Handy–Bessis bounds for the potential −1/r + r³ (four dimensions, ℓ = 1)

A particle in four dimensions has H = p² + V(r), with V = −1/r + r³ and ħ = 2m = 1. Its angular momentum is ℓ = 1. Bound the lowest level of this sector, E₀.

Bounds, including derived ones, are rounded outwards (lower ones down, upper ones up). Widths and widening factors come from the printed numbers.

The reduced radial function u obeys −u″ + Uu = Eu, with U = 3.75r⁻² − r⁻¹ + r³, and vanishes at the origin like r^(5/2). The lowest state has no node, so μₜ = ∫rᵗ Gu dr, with G = r^(5/2), are the moments of a positive measure. For a test function Gh, (H − E)Gh = GR with
  R = −h″ − 5r⁻¹h′ + (r³ − r⁻¹ − E)h.
At E = E₀, ∫GRu dr = 0. Taking h = rᵗ gives
  μₜ₊₃ − Eμₜ − μₜ₋₁ − t(t + 4)μₜ₋₂ = 0
With μ₀ = 1, in terms of E, μ₁, μ₋₁ and μ₂,
  μ₃ = E + μ₋₁
  μ₄ = 1 + Eμ₁ + 5μ₋₁
  μ₅ = 12 + μ₁ + Eμ₂
  μ₆ = E² + 21μ₁ + Eμ₋₁ + μ₂

Their Hankel matrix must be positive, also when weighted by r⁻¹. For instance,
  μ₁μ₃ − μ₂² = Eμ₁ + μ₁μ₋₁ − μ₂² ≥ 0
  μ₂μ₄ − μ₃² = −E² + μ₂ − 2Eμ₋₁ + Eμ₁μ₂ + 5μ₂μ₋₁ − μ₋₁² ≥ 0
Where that fails, some h has R > 0, which the integral above forbids at E₀. At E = 5,
  h = r³ + 100r² − 500r + 646
  h′ = 3r² + 200r − 500
  h″ = 6r + 200
  R = r⁶ + 100r⁵ − 500r⁴ + 641r³ − 501r² + 2379r − 3930 + 1854r⁻¹
R is positive for r > 0, with minimum 44 at r ≈ 1.02. As h > 0 too, the local energy E + R/h exceeds E, and E₀ > 5 (Barta).
At E = 10,
  h = r⁵ + 50r⁴ − 400r³ + 900r² − 270r − 730
  h′ = 5r⁴ + 200r³ − 1200r² + 1800r − 270
  h″ = 20r³ + 600r² − 2400r + 1800
  R = r⁸ + 50r⁷ − 400r⁶ + 890r⁵ − 771r⁴ + 3175r³ − 10200r² + 10200r − 3230 + 2080r⁻¹
R is positive for r > 0, with minimum 6.6 at r ≈ 1.95. Here h changes sign at r ≈ 2.24. Kept only where h < 0, so that hR < 0, the test function is a trial state of energy below E, so E₀ < 10.
The table has the best bounds found as more moments are used, each with an exactly checked h. Diagonalization guides the search for E. The interval's width is relative to the first excitation energy in this sector, E₁ − E₀ ≈ 6.79.

moments up to | matrix size | E₀ | width | seconds
r⁴ | 3 | none | — | 0.02
r⁶ | 4 | ≥ 5.4 | — | 0.03
r⁸ | 5 | [6.59, 9.1] | 0.37 | 0.04
r¹⁰ | 6 | [6.60, 6.90] | 0.044 | 0.04
r¹² | 7 | [6.812, 6.861] | 0.0072 | 0.05
r¹⁴ | 8 | [6.8217, 6.8288] | 0.0010 | 0.06
r¹⁶ | 9 | [6.8244, 6.82586] | 2.2×10⁻⁴ | 0.06
r²⁰ | 11 | [6.825462, 6.825516] | 8.0×10⁻⁶ | 0.1
r²⁴ | 13 | [6.8255041, 6.82550521] | 1.6×10⁻⁷ | 0.1

With moments up to r¹⁰: leaving out the matrix weighted by r⁻¹ widens the interval to [6.60, 6.91], by a factor of 1.03. Any positive factor may multiply both the measure and the test function, which changes the recursion. With moments up to r¹⁰, and factors scaled to the diagonalized state's size:

factor | E₀ | width
exp(−r) | [6.784, 6.95] | 0.024
exp(−2r) | [6.76, 6.860] | 0.015
exp(−6r) | [6.69, 7.02] | 0.049
exp(−0.3r²) | [6.818, 6.849] | 0.0046
exp(−0.8r²) | [6.82525, 6.8266] | 2.0×10⁻⁴
exp(−2r²) | [−431.4, 7.4] | 65

With the factor exp(−0.8r²),
  R = −h″ + (3.2r − 5r⁻¹)h′ + (r³ − 2.56r² + 9.6 − r⁻¹ − E)h
  μₜ₊₃ − 2.56μₜ₊₂ + [3.2(t + 3) − E]μₜ − μₜ₋₁ − t(t + 4)μₜ₋₂ = 0
At E = 6.81,
  h = r⁵ − 5r⁴ − 9r³ + 54r² − 49r + 207
  h′ = 5r⁴ − 20r³ − 27r² + 108r − 49
  h″ = 20r³ − 60r² − 54r + 108
  R = r⁸ − 7.56r⁷ + 3.8r⁶ + 95.83r⁵ − 266.19r⁴ + 180.93r³ + 135.34r² − 158.51r − 21.47 + 38r⁻¹
R is positive for r > 0, with minimum 0.095 at r ≈ 1.68. Also h > 0, so E₀ > 6.81.
At E = 6.86,
  h = r³ − 3.2r² + 2.3r − 11.6
  h′ = 3r² − 6.4r + 2.3
  h″ = 6r − 6.4
  R = r⁶ − 5.76r⁵ + 10.492r⁴ − 5.148r³ − 0.552r² − 4.138r + 4.316 + 0.1r⁻¹
R is positive for r > 0, with minimum 0.082 at r ≈ 2.19. Here h changes sign at r ≈ 3.49, so E₀ < 6.86.

moments up to | E₀ with this factor | width | seconds
r⁴ | ≤ 23.7 | — | 0.02
r⁶ | [6.48, 6.847] | 0.054 | 0.02
r⁸ | [6.816, 6.834] | 0.0027 | 0.02
r¹⁰ | [6.82525, 6.8266] | 2.0×10⁻⁴ | 0.03
r¹² | [6.82542, 6.825515] | 1.4×10⁻⁵ | 0.04
r¹⁴ | [6.82550447, 6.825513] | 1.3×10⁻⁶ | 0.04
r¹⁶ | [6.82550447, 6.82550494] | 6.9×10⁻⁸ | 0.05

E₀ is concave in the coefficient of r⁻¹ in V, with slope ⟨r⁻¹⟩. The same method gives E₀ ≥ 6.5750591 at −1.3 and E₀ ≥ 7.0740877 at −0.7. The chords to E₀ ≤ 6.82550494 at −1 put ⟨r⁻¹⟩ in [0.8286, 0.8349], and diagonalization gives 0.8317.

Let E* be the lowest level for ℓ = 2. With test functions r^(7/2) exp(−0.8r²) h,
  R = −h″ + (3.2r − 7r⁻¹)h′ + (r³ − 2.56r² + 12.8 − r⁻¹ − E)h
  μₜ₊₃ − 2.56μₜ₊₂ + [3.2(t + 4) − E]μₜ − μₜ₋₁ − t(t + 6)μₜ₋₂ = 0
  μ₃ = −12.8 + E + μ₋₁ + 2.56μ₂
  μ₄ = (−19855 + 1600E − 10000μ₁ + 625Eμ₁ + 5975μ₋₁ + 4096μ₂)/625
  μ₅ = (−1020720 + 102400E − 624375μ₁ + 40000Eμ₁ + 382400μ₋₁ − 37856μ₂ + 15625Eμ₂)/15625
At E = 9.986,
  h = r⁵ − 6r⁴ + 4r³ + 15.5r² − 17.5r + 115
  h′ = 5r⁴ − 24r³ + 12r² + 31r − 17.5
  h″ = 20r³ − 72r² + 24r + 31
  R = r⁸ − 8.56r⁷ + 19.36r⁶ + 24.074r⁵ − 151.864r⁴ + 160.456r³ + 84.417r² − 228.745r + 93.11 + 7.5r⁻¹
R is positive for r > 0, with minimum 0.12 at r ≈ 1.17. Also h > 0, so E* > 9.986.
At E = 10.02,
  h = r³ − 2.8r² + 1.6r − 12.3
  h′ = 3r² − 5.6r + 1.6
  h″ = 6r − 5.6
  R = r⁶ − 5.36r⁵ + 8.768r⁴ − 4.016r³ + 4.784r² − 14.632r + 9.006 + 1.1r⁻¹
R is positive for r > 0, with minimum 0.047 at r ≈ 1.37. Here h changes sign at r ≈ 3.40, so E* < 10.02.
Moments up to r¹⁶ put E* in [9.9931120, 9.99311265], and E* − E₀ in [3.16760706, 3.16760818].